Torsional levels of 4-vinylpyrimidine

Let φ be the N–C–C–C dihedral angle of 4-vinylpyrimidine (SMILES C=Cc1ccncn1). In cm⁻¹, on 2π-periodic functions,

H = −(d/dφ)F(d/dφ) + V, F = 1.48 − 0.04 cos φ + 0.08 cos 2φ,
V = 970 − 2 cos φ − 919 cos 2φ − 140 cos 3φ + 97 cos 4φ − 6 cos 5φ.

V was fitted to MP2/def2-TZVP energies along a relaxed scan (rms error 10 cm⁻¹), and F to the inverse reduced moment of inertia; the rounded numbers define H. Let E₀ < E₁ < … be the levels whose states are even in φ. Bound the ground level E₀ and the spacings above it, and find what they prove about the shape of 4-vinylpyrimidine. All claims are about this model, not about experiment.

Bounds, including derived ones, the tabulated min U and any figure marked "at least", are rounded outwards (lower ones down, upper ones up). Percentages come from the printed numbers.

Between 0° and 180°, V peaks at 86° (2000.2). The well at 0° has V = 0.000 and V″ = 3536.00, so its harmonic quantum is √(2·1.52000·3536.00) = 103.680 and its harmonic ground level 51.840. The well at 180° has V = 296.000 and V″ = 712.000, so its harmonic quantum is √(2·1.60000·712.000) = 47.733 and its harmonic ground level 319.867.

For any S(φ), Barta's inequality with exp S gives E₀ ≥ min U, where U = V − (FS′)′ − FS′². A cosine series S makes U a polynomial in cos φ, whose minimum is checked by Sturm's theorem.

S = 30 cos φ gives U ≈ 322.00 + 50.20 cos φ − 290.20 cos 2φ − 145.40 cos 3φ + 115.00 cos 4φ − 6.00 cos 5φ, with the minima 45.60 at 0° and 45.61 at 142°.

S = 31.58 cos φ + 0.57 cos 2φ gives a U with the minima 51.319 at 7° and 51.541 at 141°.

S = 34.87588 cos φ + 1.164787 cos 2φ − 0.621317 cos 3φ gives a U with the minima 51.593626 at 0°, 51.593632 at 12° and 51.594145 at 124°.

cosines in S | best min U found | distance to the upper bound 51.594312, relative to the zero-point energy 51.6 | time
1 | 45.6 | 12% | 80 ms
2 | 51.31 | 0.55% | 100 ms
3 | 51.59362 | 0.0013% | 200 ms

Excited levels need another argument. Keep cos mφ for m ≤ M. Within the omitted waves H ≥ 1.39m², and only the first 5 of them couple back, so a finite matrix bounds every level from below. That floor passes E₂ only from m ≈ √(322.3/1.39) = 15.2. The upper ends are Ritz values, and the results after this table use M = 36. Rows that would repeat the one above are left out.

M | E₀ | E₂ | time
6 | [−185, 91] | [110, 594] | 7 ms
12 | [−20, 53] | [83, 323] | 10 ms
18 | [51.571, 51.602] | [281, 323] | 10 ms
24 | [51.594306, 51.594316] | [322.325245, 322.325246] | 20 ms
30 | [51.594311, 51.594312] | [322.325245, 322.325246] | 30 ms

In this table Barta's bound with 3 cosines is passed at M = 24. The lowest harmonic level, 51.840, is too high by at least 0.24.

With E₁ in [256.7127, 256.7128], the spacing E₁ − E₀ is 205.11 to 205.12. The same truncation works in the other sector, where the bounds are subtracted before rounding. Among sin mφ, the lowest level is 102.95 to 102.96 above E₀. E₀ is about 1948.6 below the lowest peak, at 86°.

Which levels belong to the well at 180°? A Ritz vector's residual, over the certified distance to the neighbouring levels, bounds the error in any probability (Davis–Kahan), here by 2×10⁻⁶. The weights from 86° to 180°, with its symmetric images, are:

level | energy | weight
E₀ | [51.594311, 51.594312] | ≤ 0.001
E₁ | [256.7127, 256.7128] | ≤ 0.001
E₂ | [322.325245, 322.325246] | ≥ 0.999

So E₂ is the first of these levels to lie mostly in that range, and it is below the well's rim, 2000.2. That conformer of 4-vinylpyrimidine is 270.73 to 270.74 cm⁻¹ above the ground level. Against the well at 0°, the minima alone would say 296.00, and the harmonic levels 268.03.

Gaps and ratios use the printed bounds unless stated. Intermediate decimals and uncertified values are each rounded from full precision, but the harmonic levels and the differences between wells use the printed ones.